Raising a lower bound for paired electrons, a few operators at a time: 6 electrons in 7 orbitals of vinyl acetate with its O3–C4–C5–H10 dihedral at 150°

Vinyl acetate (C₄H₆O₂, SMILES C=COC(C)=O, with its heavy atoms numbered from the left), turned about its C4–C5 bond so that the dihedral O3–C4–C5–H10 is 150° (from 59°). Bond lengths in Å: C4–C5 1.50; C4–O6 1.20. We keep 6 electrons in 7 localized RHF/6-31G orbitals, and freeze the other 40. Filled in the mean field: 1 = σ(C4–C5), 2 = π(C4–O6), 3 = p(O6). Empty: 4 = π*(C4–O6), 5 = σ*(C4–C5), 6 = outer p(O6), 7 = outer p′(O6). Outer orbitals lie beyond the valence shells.

We keep only the states in which every orbital is empty or holds a pair (seniority zero), so that each orbital is a pseudospin. Let b_p remove the pair from orbital p, and n_p = b_p†b_p. Operators on different orbitals commute, b_p b_p = 0 and b_p b_p† = 1 − n_p. Then H = Σ ε_p n_p + Σ_(p<q) [V_pq n_p n_q + K_pq (b_p†b_q + b_q†b_p)], where ε is the energy of a pair, V the repulsion of two pairs and K the exchange integral. It is defined by these rounded values, in millihartree, and any others are zero.
ε1 = −4932, ε2 = −5372, ε3 = −5307, ε4 = −4297, ε5 = −3010, ε6 = −2336, ε7 = −2401
V12 = 1373, V13 = 1211, V14 = 1748, V15 = 2246, V16 = 1146, V17 = 1137, V23 = 2311, V24 = 1729, V25 = 1373, V26 = 1999, V27 = 1985, V34 = 1832, V35 = 1217, V36 = 2174, V37 = 2211, V45 = 1715, V46 = 1627, V47 = 1598, V56 = 1144, V57 = 1143, V67 = 1938
K12 = 11, K13 = 4, K14 = 32, K15 = 153, K16 = 4, K17 = 3, K23 = 28, K24 = 145, K25 = 8, K26 = 12, K27 = 100, K34 = 12, K35 = 16, K36 = 134, K37 = 15, K45 = 27, K46 = 6, K47 = 68, K56 = 11, K57 = 3, K67 = 25

E₀ is the lowest energy of this H for 3 pairs. Leaving out states can only raise the energy, so a lower bound for this H is not one for the whole active space. ⟨H⟩ is linear in the moments, the expectation values of normal-ordered products. As H is real, we can take the state to be real, so that a product and its adjoint have the same moment. Minimizing ⟨H⟩ over all values of the moments that meet a chosen set of necessary conditions is a semidefinite program, and gives a lower bound (the moment or sum-of-squares hierarchy, or bootstrap).

The conditions that we impose are:
- Products of occupations have the moments of some probability distribution over determinants with 3 pairs. Any other moment has the box bounds ±0.5.
- The square O†O has ⟨O†O⟩ ≥ 0 for every real combination O of the operators in a chosen basis, so that their moment matrix ⟨A†B⟩ is positive semidefinite. The basis can hold products of b, b† and n on up to two orbitals. The matrix has a block for each change in the number of pairs: b (with nb), b† (with nb†), b†b (with 1, n and nn), bb and b†b†. A moment enters the program when it first appears in H or in a condition, so a larger basis can bring new unknowns. So we test a candidate on the known part of its matrix, leaving out the operators whose products with it are new moments.

This H is small enough to diagonalize, so we do that first. To make a trial state, we take the main kets of the exact lowest state, and optimize and round their amplitudes. This trial state, which we don't normalize, gives an upper bound. Its kets list the orbitals that hold a pair.
ψ = 500|1 2 3⟩ − 71|1 3 4⟩ − 39|2 3 5⟩ − 26|1 2 6⟩ − 17|1 3 7⟩ − 9|2 3 4⟩ + 6|3 4 5⟩ − 4|1 2 4⟩ + 4|1 4 6⟩ − 3|1 2 5⟩ − 2|1 3 6⟩ + 2|2 5 6⟩ − 2|1 2 7⟩ + |3 5 7⟩
Its energy is U ≈ −10759.826, and its correlation energy, counted from its first ket, is 44. The orbitals hold 1.99, 1.96, 1.99, 0.04, 0.01, 0.01 and 0.00 electrons. By the gap we mean U minus the lower bound, and by a gain or loss a rise or fall of the lower bound. We also use E₀ to judge our progress and decide when to stop.

We start with these operators in the basis:
Block b: b1, b2, b3, b4, b5, b6, b7
The bound is then −10794.5.

At each step we look for single operators or small groups that would rule out the current minimizer, and shortlist them, mainly by cheap estimates that use ψ. We try each candidate by solving again, and keep the one that raises the bound most per operator. Those that we show or work through are picked afterwards: the winner, and a sample that favours large gains and violations. Choices are made before rounding, and ties or very near ties are broken arbitrarily. Gains, losses and computed bounds follow from the rounded gaps, so a very small gain or loss shows as zero. Moments, matrix entries, weights and other diagnostics are each rounded from unrounded values, so they can disagree in the last digits, or show as zero when small. Numbers are computed in floating point unless they are called proved. Proved bounds are rounded outwards, and the windows between them come from the printed numbers, as do percentages. By the minimizer we mean the optimal moments, taken near their analytic centre if they aren't unique.

The dual solution is a certificate: it writes ⟨H⟩ as the bound plus nonnegative terms, such as weighted squares. A term's slack is its value in ψ, so the slacks add up to the gap and show where the bound, or ψ, falls short. In a tight certificate, an operator's square can therefore have a large weight only if the operator nearly annihilates ψ. A certificate's split into squares isn't unique, so squares that we quote in different places can come from different splits. In tables, O combines the new operators, and perhaps some already in the basis, so that its square has a negative average at the minimizer.

Step 1. The gap is 34.7. We try 20 candidates, and show 7.
Terms with most slack, taking at most one from each block: 46(0.5 + ⟨b2†b3⟩) has 23; the square of b4 + 0.56 b5 + 0.48 b7 + 0.47 b2 + … with weight 23 has 7.
The off-diagonal moments that lower the minimizer's energy most, relative to ψ, are ⟨b2†b3⟩ = −0.5 (0.00 in ψ; coefficient 56 in ⟨H⟩, counting every term with this moment), ⟨b1†b2⟩ = −0.5 (0.00 in ψ; coefficient 22 in ⟨H⟩) and ⟨b1†b3⟩ = −0.49 (0.00 in ψ; coefficient 8 in ⟨H⟩).
add | O | ⟨O†O⟩ | in ψ | gain
1, n2, b3†b2 | b3†b2 − 0.6 n2 + 0.8 | −0.74 | 0.058 | 24.8
n1b2 | b2 − 0.9 n1b2 + 0.5 b1 | −0.24 | 0.27 | 5.1
n2b1 | b1 − 0.9 n2b1 + 0.4 b2 | −0.23 | 0.19 | 5.0
n2b3 | b3 − 0.9 n2b3 + 0.4 b2 | −0.23 | 0.19 | 18.8
n3b2 | b2 − 0.9 n3b2 + 0.5 b3 | −0.23 | 0.26 | 18.2
b1†, b2†, b3† | b1† + b2† + b3† | −2.9 | 0.04 | 32.7
n2b3†, n3b2† | n2b3† + n3b2† | −1.0 | 0.03 | 24.8
We keep n2b3. To see why n2b3 and b3 go together, note that n2b3|1 2 3⟩ = b3|1 2 3⟩. So this ket of ψ is annihilated by n2b3 − b3. Its square averages to 0.021 in ψ, against 1.0 for n2b3 alone. The new certificate has n2b3 in the square of b3 − 0.99 n2b3 + 0.17 b2 + …, with weight 151.

Step 2. The gap is 15.89. We try 24 candidates, and show 10.
Off the diagonal, the energy is lowered most by ⟨b1†b2⟩ = −0.5 (0.00 in ψ; coefficient 22 in ⟨H⟩), ⟨b2†b3⟩ = −0.15 (0.00 in ψ; coefficient 56 in ⟨H⟩) and ⟨b1†b3⟩ = −0.43 (0.00 in ψ; coefficient 8 in ⟨H⟩).
The minimizer has ⟨b1†b2⟩ = −0.5 (0.00 in ψ; coefficient 22 in ⟨H⟩), ⟨n1⟩ = 0.99, ⟨n2⟩ = 0.98 and ⟨n1n2⟩ = 0.98. For O = b2 − 0.9 n1b2 + 0.4 b1,
⟨O†O⟩ = ⟨n2⟩ + 0.81⟨n1n2⟩ + 0.16⟨n1⟩ − 1.8⟨n1n2⟩ + 0.8⟨b1†b2⟩ = 0.98 + 0.79 + 0.16 − 1.76 − 0.40 = −0.23, against 0.18 in ψ.
Adding n1b2 would bring in 5 new moments. It gains 4.46.
Other candidates:
add | O | ⟨O†O⟩ | in ψ | gain
b1†b2, b3†b2 | b1†b2 + b3†b2 | −1.0 | 0.01 | 2.14
n1b3 | n2b3 − 0.9 n1b3 + 0.5 b1 | −0.23 | 0.28 | 1.65
n2b1 | b1 − 0.9 n2b1 + 0.5 b2 | −0.23 | 0.28 | 3.45
n3b1 | b1 − 0.9 n3b1 + 0.5 n2b3 | −0.25 | 0.26 | 2.67
n3b2 | b2 + 0.9 b3 − 0.9 n2b3 − 0.9 n3b2 | −0.25 | 0.032 | 5.95
n3b4 | b4 − 0.7 n3b4 − 0.6 b3 + 0.6 n2b3 | −0.017 | 0.0095 | 2.54
b1†, n1b2† | b1† + n1b2† | −1.0 | 0.03 | 4.81
b2†, n2b1†, n2b3† | n2b1† + 0.8 b2† + 0.8 n2b3† | −1.8 | 0.03 | 13.45
n1b2†, n2b1† | n1b2† + n2b1† | −1.0 | 0.03 | 4.92
We keep n3b2. Note that n3b2|1 2 3⟩ = b2|1 2 3⟩. So this ket of ψ is annihilated by n3b2 − b2. Its square averages to 0.003 in ψ, against 1.0 for n3b2 alone. The new certificate has n3b2 in the square of b3 − n2b3 + 0.63 b2 − 0.63 n3b2, with weight 40.

Step 3. The gap is 9.94. We try 25 candidates, and show 7.
The minimizer has ⟨n2b1†b3⟩ = −0.5 (0.00 in ψ; coefficient 0 in ⟨H⟩), ⟨n1⟩ = 0.99, ⟨n1n3⟩ = 0.98 and ⟨n2n3⟩ = 0.98. For O = b1 − 0.9 n3b1 + 0.5 n2b3,
⟨O†O⟩ = ⟨n1⟩ + 0.81⟨n1n3⟩ + 0.25⟨n2n3⟩ − 1.8⟨n1n3⟩ + ⟨n2b1†b3⟩ = 0.99 + 0.79 + 0.25 − 1.76 − 0.50 = −0.23, against 0.26 in ψ.
Adding n3b1 would bring in 4 new moments. It gains 1.67.
Other candidates:
add | O | ⟨O†O⟩ | in ψ | gain
b2†b1, n2, n1n2 | b2†b1 + 0.8 n2 − 0.6 n1n2 | −0.75 | 0.068 | 5.72
n1b2 | b2 − 0.9 n1b2 + 0.5 b1 | −0.24 | 0.27 | 5.09
n2b1 | b1 − 0.9 n2b1 + 0.5 n3b2 | −0.24 | 0.28 | 4.52
b2†, n2b1† | b2† + n2b1† | −1.0 | 0.03 | 5.72
n1b2†, n2b1† | n1b2† + n2b1† | −1.0 | 0.03 | 5.72
n1b3†, n3b1† | n1b3† + n3b1† | −1.0 | 0.01 | 2.18
We keep n1b2. Note that n1b2|1 2 3⟩ = b2|1 2 3⟩. So this ket of ψ is annihilated by n1b2 − b2. Its square averages to 0.006 in ψ, against 1.0 for n1b2 alone. The new certificate has n1b2 in the square of n1b2 − 0.86 b2 − 0.15 n3b2 − 0.08 b1 + …, with weight 72.

Step 4. The gap is 4.85. We try 26 candidates, and show 7.
Terms with most slack: the square of b4 + 0.85 b2 + 0.63 b5 − 0.56 n1b2 + … with weight 121 has 1.4; 2.2(0.5 + ⟨n2b1†b3⟩) has 1.1; 1.5(0.5 + ⟨b1†b3⟩) has 0.8.
Off the diagonal, the energy is lowered most by ⟨b1†b3⟩ = −0.5 (0.00 in ψ; coefficient 8 in ⟨H⟩), ⟨b2†b4⟩ = −0.146 (−0.139 in ψ; coefficient 290 in ⟨H⟩) and ⟨b1†b2⟩ = −0.06 (0.00 in ψ; coefficient 22 in ⟨H⟩).
The minimizer has ⟨b1†b3⟩ = −0.5 (0.00 in ψ; coefficient 8 in ⟨H⟩), ⟨n2b1†b3⟩ = −0.5 (0.00 in ψ; coefficient 0 in ⟨H⟩), ⟨n1⟩ = 0.99, ⟨n2⟩ = 0.99, ⟨n3⟩ = 0.98, ⟨n1n2⟩ = 0.99, ⟨n1n3⟩ = 0.98, ⟨n2n3⟩ = 0.97 and ⟨n1n2n3⟩ = 0.97. For O = n3b1† + 0.7 n1b3† + 0.7 n2b3†,
⟨O†O⟩ = [⟨n3⟩ − ⟨n1n3⟩] + 0.49[⟨n1⟩ − ⟨n1n3⟩] + 0.49[⟨n2⟩ − ⟨n2n3⟩] + 1.4⟨b1†b3⟩ + 1.4⟨n2b1†b3⟩ + 0.98[⟨n1n2⟩ − ⟨n1n2n3⟩] = 0.00 + 0.00 + 0.01 − 0.70 − 0.70 + 0.02 = −1.37, against 0.01 in ψ.
Adding n1b3†, n3b1† and n2b3† gains 2.03.
Other candidates:
add | O | ⟨O†O⟩ | in ψ | gain
b1†b2, b3†b2 | b1†b2 + b3†b2 | −1.0 | 0.01 | 1.96
n1b3 | b3 − 0.9 n1b3 + 0.4 b1 | −0.23 | 0.18 | 2.07
n1b3, n2b1, n3b1 | b3 + n2b1 − 0.8 n1b3 − 0.8 n3b1 | −0.90 | 0.10 | 2.87
n3b4 | n3b4 + 0.1 n3b2 | −0.013 | 0.0020 | 0.54
n2b1†, n1b3† | n2b1† + n1b3† | −1.0 | 0.01 | 1.97
n1b3†, n3b1† | n1b3† + n3b1† | −1.0 | 0.01 | 1.96
We keep n1b3. Note that n1b3|1 2 3⟩ = b3|1 2 3⟩. So this ket of ψ is annihilated by n1b3 − b3. Its square averages to 0.006 in ψ, against 1.0 for n1b3 alone. The new certificate has n1b3 in the square of n1b2 − 0.98 b2 + 0.37 n1b3 − 0.34 b3 + …, with weight 66.

Step 5. The gap is 2.784. We try 27 candidates.
Terms with most slack: the square of n1b2 − 0.91 b4 − 0.88 b2 − 0.48 b5 + … with weight 71 has 1.3.
Off the diagonal, the energy is lowered most by ⟨b2†b4⟩ = −0.145 (−0.139 in ψ; coefficient 290 in ⟨H⟩), ⟨b1†b2⟩ = −0.08 (0.00 in ψ; coefficient 22 in ⟨H⟩), ⟨b1†b5⟩ = −0.081 (−0.078 in ψ; coefficient 306 in ⟨H⟩) and ⟨b2†b3⟩ = −0.010 (0.001 in ψ; coefficient 56 in ⟨H⟩).
As a check, we then solve for each operator not yet in block b, with these gains: n1b4 → 0.008; n1b5 → 0.016; n1b6 → 0.000; n1b7 → 0.000; n2b1 → 0.636; n2b4 → 0.473; n2b5 → 0.395; n2b6 → 0.002; n2b7 → 0.149; n3b1 → 0.104; n3b4 → 0.402; n3b5 → 0.004; n3b6 → 0.001; n3b7 → 0.147; n4b1 → 0.000; n4b2 → 0.000; n4b3 → 0.064; n4b5 → 0.000; n4b6 → 0.000; n4b7 → 0.000; n5b1 → 0.000; n5b2 → 0.618; n5b3 → 0.004; n5b4 → 0.000; n5b6 → 0.000; n5b7 → 0.000; n6b1 → 0.000; n6b2 → 0.004; n6b3 → 0.000; n6b4 → 0.000; n6b5 → 0.000; n6b7 → 0.000; n7b1 → 0.000; n7b2 → 0.003; n7b3 → 0.000; n7b4 → 0.000; n7b5 → 0.000; n7b6 → 0.000.
The best of these is also the best of our candidates. We keep n2b1. Note that n2b1|1 2 3⟩ = b1|1 2 3⟩. So this ket of ψ is annihilated by n2b1 − b1. Its square averages to 0.021 in ψ, against 1.0 for n2b1 alone. The new certificate has n2b1 in the square of b2 − 0.94 n1b2 + 0.79 b1 − 0.79 n2b1 + …, with weight 7.0.

Step 6. The gap is 2.148. We try 26 candidates, and show 10.
The minimizer has ⟨n1b2†b4⟩ = −0.1469 (−0.138 in ψ; coefficient 0 in ⟨H⟩), ⟨n1n2⟩ = 0.99 and ⟨n1n4⟩ = 0.0202. For O = n1b4 + 0.15 n1b2,
⟨O†O⟩ = ⟨n1n4⟩ + 0.0225⟨n1n2⟩ + 0.3⟨n1b2†b4⟩ = 0.02020 + 0.02228 − 0.04407 = −0.00159, against 0.00013 in ψ.
Adding n1b4 would bring in 5 new moments. It gains 0.009.
Other candidates:
add | O | ⟨O†O⟩ | in ψ | gain
b2†b1, b3†b1, b4†b1 | b2†b1 + 0.4 b3†b1 + 0.2 b4†b1 | −0.020 | 0.0048 | 0.832
n1b4, n2b4 | n1b4 − 0.5 n2b4 + 0.15 n1b2 | −0.010 | 0.0002 | 0.367
n2b4 | b4 − 0.6 n2b4 + 0.15 b2 | −0.011 | 0.0001 | 0.347
n3b1 | b3 − n1b3 + 0.9 b1 − 0.9 n3b1 | −0.094 | 0.010 | 0.169
n3b4 | n3b4 + 0.1 n3b2 | −0.011 | 0.0020 | 0.342
n5b3 | b3 − n1b3 − 0.8 n5b3 − 0.7 b5 | −0.0036 | 0.0035 | 0.130
n1b2†, n1b3†, n1b4† | n1b2† + 0.4 n1b3† + 0.2 n1b4† | −0.020 | 0.0048 | 0.832
n2b1†, n1b3† | n2b1† + 0.9 n1b3† | −0.095 | 0.010 | 0.124
b2b3, b3b7 | b3b7 + 0.04 b2b3 | −0.0012 | 0.00004 | 0.148
We keep n2b4. The new certificate has n2b4 in the square of n2b4 − 0.51 b4 − 0.07 b2 + 0.03 n2b1 + …, with weight 1899.

Step 7. The gap is 1.801. We try 27 candidates, and show 9.
Terms with most slack: the square of n2b4 + 0.44 n3b2 − 0.37 n1b3 + 0.28 b5 + … with weight 126 has 0.64; 656⟨n2n3n4⟩ has 0.21.
(a) The minimizer has ⟨b1†b3⟩ = −0.068 (0.00 in ψ; coefficient 8 in ⟨H⟩), ⟨n1⟩ = 0.99, ⟨n3⟩ = 0.99 and ⟨n1n3⟩ = 0.989. For O = b1 + b3 − n1b3 − n3b1,
⟨O†O⟩ = ⟨n1⟩ + ⟨n3⟩ + 2⟨n1n3⟩ + 2⟨b1†b3⟩ − 4⟨n1n3⟩ = 0.990 + 0.990 + 1.978 − 0.136 − 3.956 = −0.134, against 0.010 in ψ.
Adding n3b1 would bring in 5 new moments. It gains 0.260.
(b) The minimizer has ⟨n2b1†b3⟩ = −0.071 (0.00 in ψ; coefficient 0 in ⟨H⟩), ⟨n2⟩ = 0.98, ⟨n1n2⟩ = 0.98, ⟨n2n3⟩ = 0.97 and ⟨n1n2n3⟩ = 0.97. For O = n2b3† + 0.7 n2b1† + 0.7 n3b1†,
⟨O†O⟩ = [⟨n2⟩ − ⟨n2n3⟩] + 0.49[⟨n2⟩ − ⟨n1n2⟩] + 0.49[⟨n3⟩ − ⟨n1n3⟩] + 2.8⟨n2b1†b3⟩ + 0.98[⟨n2n3⟩ − ⟨n1n2n3⟩] = 0.010 + 0.000 + 0.000 − 0.199 + 0.000 = −0.189, against 0.017 in ψ.
Adding n2b1†, n3b1† and n2b3† gains 0.249.
Gains from other candidates: b1†b2 and b3†b2 → 0.248; b2†b1, b3†b1 and b4†b1 → 0.517; n1b4 → 0.020; n3b7 → 0.224; b3† and n2b1† → 0.248; n2b1† and n1b3† → 0.250; n3b1† and n2b3† → 0.239.
We keep n3b1.

Step 8. The gap is 1.541. We try 26 candidates, and show 7.
Off the diagonal, the energy is lowered most by ⟨b1†b4⟩ = −0.032 (−0.017 in ψ; coefficient 64 in ⟨H⟩), ⟨b2†b4⟩ = −0.1418 (−0.1391 in ψ; coefficient 290 in ⟨H⟩) and ⟨b2†b3⟩ = −0.010 (0.001 in ψ; coefficient 56 in ⟨H⟩).
The minimizer has ⟨b2†b3⟩ = −0.0104 (0.001 in ψ; coefficient 56 in ⟨H⟩), ⟨n2⟩ = 0.979, ⟨n3⟩ = 0.995, ⟨n2n4⟩ = 0.00, ⟨b2†b4⟩ = −0.142 and ⟨n2b3†b4⟩ = −0.012. For O = b2† + 0.8 b3† + 0.2 n2b4†,
⟨O†O⟩ = [1 − ⟨n2⟩] + 0.64[1 − ⟨n3⟩] + 0.04[⟨n2⟩ − ⟨n2n4⟩] + 1.6⟨b2†b3⟩ + 0.4⟨b2†b4⟩ + 0.32⟨n2b3†b4⟩ = 0.0210 + 0.0032 + 0.0392 − 0.0166 − 0.0568 − 0.0038 = −0.0138, against 0.0060 in ψ.
Adding b2†, b3† and n2b4† gains 0.516.
Other candidates:
add | O | ⟨O†O⟩ | in ψ | gain
b2†b1, b3†b1, b4†b1 | b2†b1 + 0.7 b3†b1 + 0.2 b4†b1 | −0.014 | 0.0057 | 0.427
n2b5 | n2b5 + 0.1 n2b1 | −0.0038 | 0.00051 | 0.075
n3b4 | n3b4 + 0.6 n2b4 + 0.14 n3b2 + 0.05 n3b1 | −0.0021 | 0.00056 | 0.430
n3b5 | n3b5 + 0.08 n3b1 | −0.0011 | <0.00001 | 0.040
n3b7 | n3b7 + 0.04 n3b2 | −0.0013 | 0.00004 | 0.231
b2b3, b3b7 | b3b7 + 0.04 b2b3 | −0.0013 | 0.00004 | 0.231
We keep n3b4.

Step 9. The gap is 1.111. We try 24 candidates, and show 11.
Terms with most slack: the square of n3b4 − 0.57 n2b4 + 0.32 b7 + 0.32 b2 + … with weight 642 has 0.55; 184⟨n1n3n7⟩ has 0.21.
(a) The minimizer has ⟨n3n7⟩ = 0 (0.0011 in ψ), ⟨n2n3⟩ = 0.98 and ⟨n3b2†b7⟩ = −0.036. For O = n3b7 + 0.04 n3b2,
⟨O†O⟩ = ⟨n3n7⟩ + 0.0016⟨n2n3⟩ + 0.08⟨n3b2†b7⟩ = 0.00000 + 0.00157 − 0.00288 = −0.00131, against 0.00004 in ψ.
Adding n3b7 would bring in 5 new moments. It gains 0.232.
(b) The minimizer has ⟨n1b2†b3⟩ = −0.007 (0.001 in ψ; coefficient 0 in ⟨H⟩) and ⟨n1n2⟩ = 0.978 (0.973 in ψ). For A = n1b2†, B = n1b3† and C = n2b4†,
⟨A†A⟩ = ⟨n1⟩ − ⟨n1n2⟩ = 0.015
⟨A†B⟩ = ⟨n1b2†b3⟩ = −0.007, ⟨B†B⟩ = ⟨n1⟩ − ⟨n1n3⟩ = 0.004
⟨A†C⟩ = ⟨n1b2†b4⟩ = −0.142, ⟨B†C⟩ = ⟨n1n2b3†b4⟩ = −0.012, ⟨C†C⟩ = ⟨n2⟩ − ⟨n2n4⟩ = 0.98
So O = A + 0.6B + 0.2C has ⟨O†O⟩ = −0.012, against 0.0055 in ψ.
Adding n1b2†, n1b3† and n2b4† gains 0.381.
(c) For O = b3b7 + 0.04 b2b3,
⟨O†O⟩ = ⟨n3n7⟩ + 0.0016⟨n2n3⟩ + 0.08⟨n3b2†b7⟩ = 0.00000 + 0.00157 − 0.00288 = −0.00131, against 0.00004 in ψ.
Adding b2b3 and b3b7 gains 0.232.
Gains from other candidates: b7†b4 and n3n7 → 0.227; n1b4 → 0.063; n1b6 → 0.003; n2b5 → 0.061; n2b7 → 0.225; n3b5 → 0.017; n4b5 → 0.054; b3b4 and b3b7 → 0.229.
We keep n3b7. The new certificate has n3b7 in the square of n3b7 − 0.48 b7 + 0.04 n3b2 + 0.03 n3b4 + …, with weight 5089.

Step 10. The gap is 0.879. We try 23 candidates, and show 7.
add | O | ⟨O†O⟩ | in ψ | gain
b2†b1, b3†b1, b4†b1 | b2†b1 + 0.7 b3†b1 + 0.2 b4†b1 | −0.012 | 0.0057 | 0.300
n1b4 | n1b4 + 0.6 n3b4 + 0.2 n1b2 | −0.011 | 0.0010 | 0.068
n2b5 | n2b5 + 0.1 n2b1 | −0.0048 | 0.00051 | 0.066
n4b3 | b4 − n3b4 + 0.42 n2b3 − 0.4 b3 + 0.4 n4b3 | −0.00030 | 0.00047 | 0.025
n6b2 | b6 − 0.6 b2 + 0.6 n3b2 + 0.6 n6b2 + 0.05 n2b3 | −0.00035 | 0.00020 | 0.107
n1b2†, n1b4†, n2b3† | n1b2† + 0.7 n2b3† + 0.2 n1b4† | −0.012 | 0.0056 | 0.295
b1b2, b1b4 | b1b4 + 0.14 b1b2 | −0.0053 | 0.00007 | 0.065
We keep n6b2. The new certificate has n6b2 in the square of b6 + 0.33 n3b2 + 0.33 n6b2 − 0.32 b2 + …, with weight 871.

Step 11. The gap is 0.772. We try 22 candidates, and show 9.
Terms with most slack: the square of b6 − 0.73 n3b2 − 0.7 n3b7 + 0.51 b7 + … with weight 149 has 0.38.
add | O | ⟨O†O⟩ | in ψ | gain
b2†b1, b3†b1, b4†b1 | b2†b1 + 0.7 b3†b1 + 0.2 b4†b1 | −0.013 | 0.0057 | 0.203
b4†b2, n1n4 | n1n4 + 0.14 b4†b2 | −0.0059 | 0.00018 | 0.074
b5†b1, n2n5, n3n5 | n2n5 + 0.6 n3n5 + 0.1 b5†b1 | −0.012 | 0.0007 | 0.076
n1b4 | n1b4 + 0.6 b4 + 0.2 n1b2 | −0.012 | 0.0011 | 0.081
n2b5 | n2b5 + 0.1 n2b1 | −0.0053 | 0.00051 | 0.075
n4b5 | n2b4 − 0.8 b5 + 0.7 n4b5 | −0.0017 | 0.0019 | 0.072
n6b3 | n6b3 + 0.8 n6b2 | −0.0079 | 0.0020 | 0.149
n1b2†, n2b1†, n1b5† | n2b1† + 0.1 n1b2† + 0.1 n1b5† | −0.0053 | 0.0017 | 0.174
b1b2, b1b4 | b1b4 + 0.14 b1b2 | −0.0059 | 0.00007 | 0.076
We keep n6b3.

Step 12. The gap is 0.623. We try 23 candidates, and show 10.
(a) The minimizer has ⟨n2n5⟩ = 0.0004 (0.006 in ψ), ⟨n1⟩ = 0.99, ⟨n1n5⟩ = 0 and ⟨n2b1†b5⟩ = −0.078. For O = n2n5 + 0.1 b5†b1,
⟨O†O⟩ = ⟨n2n5⟩ + 0.01[⟨n1⟩ − ⟨n1n5⟩] + 0.2⟨n2b1†b5⟩ = 0.0004 + 0.0099 − 0.0156 = −0.0053, against 0.00071 in ψ.
Adding b5†b1 and n2n5 gains 0.078.
(b) The minimizer has ⟨n1n3n4⟩ = 0.014 (0.020 in ψ), ⟨n1n4⟩ = 0.014 (0.020 in ψ), ⟨n1n2⟩ = 0.98, ⟨n3n4⟩ = 0.021, ⟨n1b2†b4⟩ = −0.141 and ⟨n1n3b2†b4⟩ = −0.140. For O = n1b4 + 0.6 n3b4 + 0.2 n1b2,
⟨O†O⟩ = ⟨n1n4⟩ + 0.36⟨n3n4⟩ + 0.04⟨n1n2⟩ + 1.2⟨n1n3n4⟩ + 0.4⟨n1b2†b4⟩ + 0.24⟨n1n3b2†b4⟩ = 0.0140 + 0.0076 + 0.0392 + 0.0168 − 0.0564 − 0.0336 = −0.0124, against 0.0010 in ψ.
Adding n1b4 would bring in 6 new moments. It gains 0.088.
(c) For O = n2b5 + 0.1 n2b1,
⟨O†O⟩ = ⟨n2n5⟩ + 0.01⟨n1n2⟩ + 0.2⟨n2b1†b5⟩ = 0.0004 + 0.0098 − 0.0156 = −0.0054, against 0.00051 in ψ.
Adding n2b5 would bring in 7 new moments. It gains 0.081.
Gains from other candidates: b5†b1, n2n5 and n3n5 → 0.083; n4b5 → 0.076; n6b1 → 0.011; n1b2†, n2b1† and n2b5† → 0.182; n1b2†, n3b1† and n1b4† → 0.188; n2b1† and n2b5† → 0.074; b1b2 and b2b5 → 0.080.
We keep n1b4.

Step 13. The gap is 0.535. We try 23 candidates, and show 9.
Terms with most slack: the square of n1b4 + 0.58 b2 − 0.45 n2b4 − 0.4 n6b2 + … with weight 257 has 0.22.
add | O | ⟨O†O⟩ | in ψ | gain
b1†b3, b2†b3, b4†b3 | b2†b3 + 0.8 b1†b3 + 0.2 b4†b3 | −0.016 | 0.0069 | 0.122
n1b6 | n1b6 + 0.05 n1b3 + 0.004 n1b2 | −0.000029 | 0.0000076 | 0.000
n2b5 | b5 − 0.77 n2b5 + 0.08 b1 − 0.06 n2b1 | −0.000065 | 0.0000074 | 0.001
n5b2 | b5 − 0.63 b2 + 0.63 n1b2 + 0.6 n5b2 + 0.08 n2b1 | −0.00083 | 0.00059 | 0.084
n6b1 | b1 − n3b1 − 0.7 n6b1 + 0.5 b3 − 0.5 n1b3 | −0.0020 | 0.0025 | 0.010
b2†, n2b1†, n2b4† | b2† + 0.8 n2b1† + 0.2 n2b4† | −0.016 | 0.0068 | 0.130
n1b2†, n2b1†, n1b4† | n1b2† + 0.9 n2b1† + 0.2 n1b4† | −0.018 | 0.0077 | 0.130
n2b1†, n3b2†, n2b4† | n3b2† + 0.9 n2b1† + 0.2 n2b4† | −0.018 | 0.0077 | 0.119
b2†b6†, b3†b6†, b4†b6† | b3†b6† + 0.9 b2†b6† + 0.14 b4†b6† | −0.0069 | 0.0012 | 0.163
We keep n5b2. The new certificate has n5b2 in the square of b5 − 0.64 b2 + 0.59 n1b2 + 0.58 n5b2 + …, with weight 118.

Step 14. The gap is 0.451. We try 23 candidates, and show 11.
(a) The minimizer has ⟨n1n6⟩ = 0.0005 (0.0027 in ψ), ⟨n1n3⟩ = 0.99 and ⟨n1b3†b6⟩ = −0.051. For O = n1b6 + 0.05 n1b3,
⟨O†O⟩ = ⟨n1n6⟩ + 0.0025⟨n1n3⟩ + 0.1⟨n1b3†b6⟩ = 0.0005 + 0.0025 − 0.0051 = −0.0021, against 0.00002 in ψ.
Adding n1b6 would bring in 8 new moments. It gains 0.004.
(b) The minimizer has ⟨b1†b3⟩ = −0.0016 (0.0006 in ψ; coefficient 8 in ⟨H⟩), ⟨n1⟩ = 0.9934, ⟨n3⟩ = 0.997, ⟨n1n3⟩ = 0.9928 and ⟨n3b1†b6⟩ = 0.00. For O = n1b3† + 0.2 n3b1† + 0.05 n1b6†,
⟨O†O⟩ = [⟨n1⟩ − ⟨n1n3⟩] + 0.04[⟨n3⟩ − ⟨n1n3⟩] + 0.0025[⟨n1⟩ − ⟨n1n6⟩] + 0.4⟨b1†b3⟩ + 0.1⟨n1b3†b6⟩ + 0.02⟨n3b1†b6⟩ = 0.0006 + 0.0002 + 0.0025 − 0.0006 − 0.0051 + 0.0000 = −0.0024, against 0.00061 in ψ.
Adding n1b3†, n3b1† and n1b6† gains 0.018.
(c) The minimizer has ⟨b2†b3⟩ = −0.003 (0.001 in ψ; coefficient 56 in ⟨H⟩). For A = b3†b6†, B = b2†b6† and C = b4†b6†,
⟨A†A⟩ = 1 − ⟨n3⟩ − ⟨n6⟩ + ⟨n3n6⟩ = 0.0003
⟨A†B⟩ = ⟨b2†b3⟩ − ⟨n6b2†b3⟩ = −0.0023, ⟨B†B⟩ = 1 − ⟨n2⟩ − ⟨n6⟩ + ⟨n2n6⟩ = 0.021
⟨A†C⟩ = ⟨b3†b4⟩ − ⟨n6b3†b4⟩ = −0.015, ⟨B†C⟩ = ⟨b2†b4⟩ − ⟨n6b2†b4⟩ = −0.140, ⟨C†C⟩ = 1 − ⟨n4⟩ − ⟨n6⟩ + ⟨n4n6⟩ = 0.98
So O = A + 0.9B + 0.14C has ⟨O†O⟩ = −0.0071, against 0.0012 in ψ.
Adding b2†b6†, b3†b6† and b4†b6† gains 0.165.
Gains from other candidates: b2†b1, b3†b1 and b4†b1 → 0.063; n1b5 → 0.013; n2b6 → 0.004; n3b5 → 0.004; n5b1 → 0.016; n6b1 → 0.001; b2b3, b2b6 and b3b6 → 0.025; b2†b3†, b3†b4† and b3†b6† → 0.097.
We keep b2†b6†, b3†b6† and b4†b6†. The new certificate has b4†b6† in the square of b3†b6† + 0.17 b2†b6† + 0.03 b4†b6†, with weight 159, and its cross terms with b4†b6† supply 10 of the coefficient 24 of ⟨b3†b4⟩ in ⟨H⟩.

With 16 operators added, the bound is −10760.112 and the gap is 0.286. We stop here to keep the program small.

Gains from completing one block: b†b → 0.233; b → 0.071; b† → 0.233; bb → 0.067; b†b† → 0.072.
Putting every allowed operator into the basis would leave a gap of 0.053.

To see which of the first 13 choices still matter, we take each out of the final basis in turn:
operators | gain when added | loss if removed now
n2b3 | 18.8 | 0.001
n3b2 | 5.95 | 0.009
n1b2 | 5.09 | 1.005
n1b3 | 2.07 | 0.226
n2b1 | 0.636 | 0.422
n2b4 | 0.347 | 0.356
n3b1 | 0.260 | 0.725
n3b4 | 0.430 | 0.421
n3b7 | 0.232 | 0.184
n6b2 | 0.107 | 0.167
n6b3 | 0.149 | 0.317
n1b4 | 0.088 | 0.175
n5b2 | 0.084 | 0.086

The sum-of-squares certificate for the conditions that we chose, rounded to rational numbers and verified in exact arithmetic, proves E₀ ≥ −10760.113. These are some of its main squares:
weight | operator | slack
4976 | n3b7 − 0.47 b7 + 0.04 n3b2 + … | 0.011
2591 | b6 + 0.05 b3 − 0.04 n6b3 + … | 0.016
1936 | b5 + 0.08 b1 + 0.04 n5b2 + … | 0.041
1394 | n2b4 − 0.61 b4 + 0.33 n3b4 − 0.05 n6b2 + … | 0.009
1243 | b7 + 0.04 b2 + 0.04 b4 + … | 0.012
924 | n3b4 − 0.34 b4 + 0.16 n3b2 − 0.06 b2 + … | 0.023

With the trial state, we have proved −10760.113 ≤ E₀ ≤ −10759.826, a window of 0.287, or 0.65% of ψ's correlation energy. Our earlier diagonalization gave E₀ ≈ −10759.879, so the lower bound is off by 0.234 and the upper by 0.053.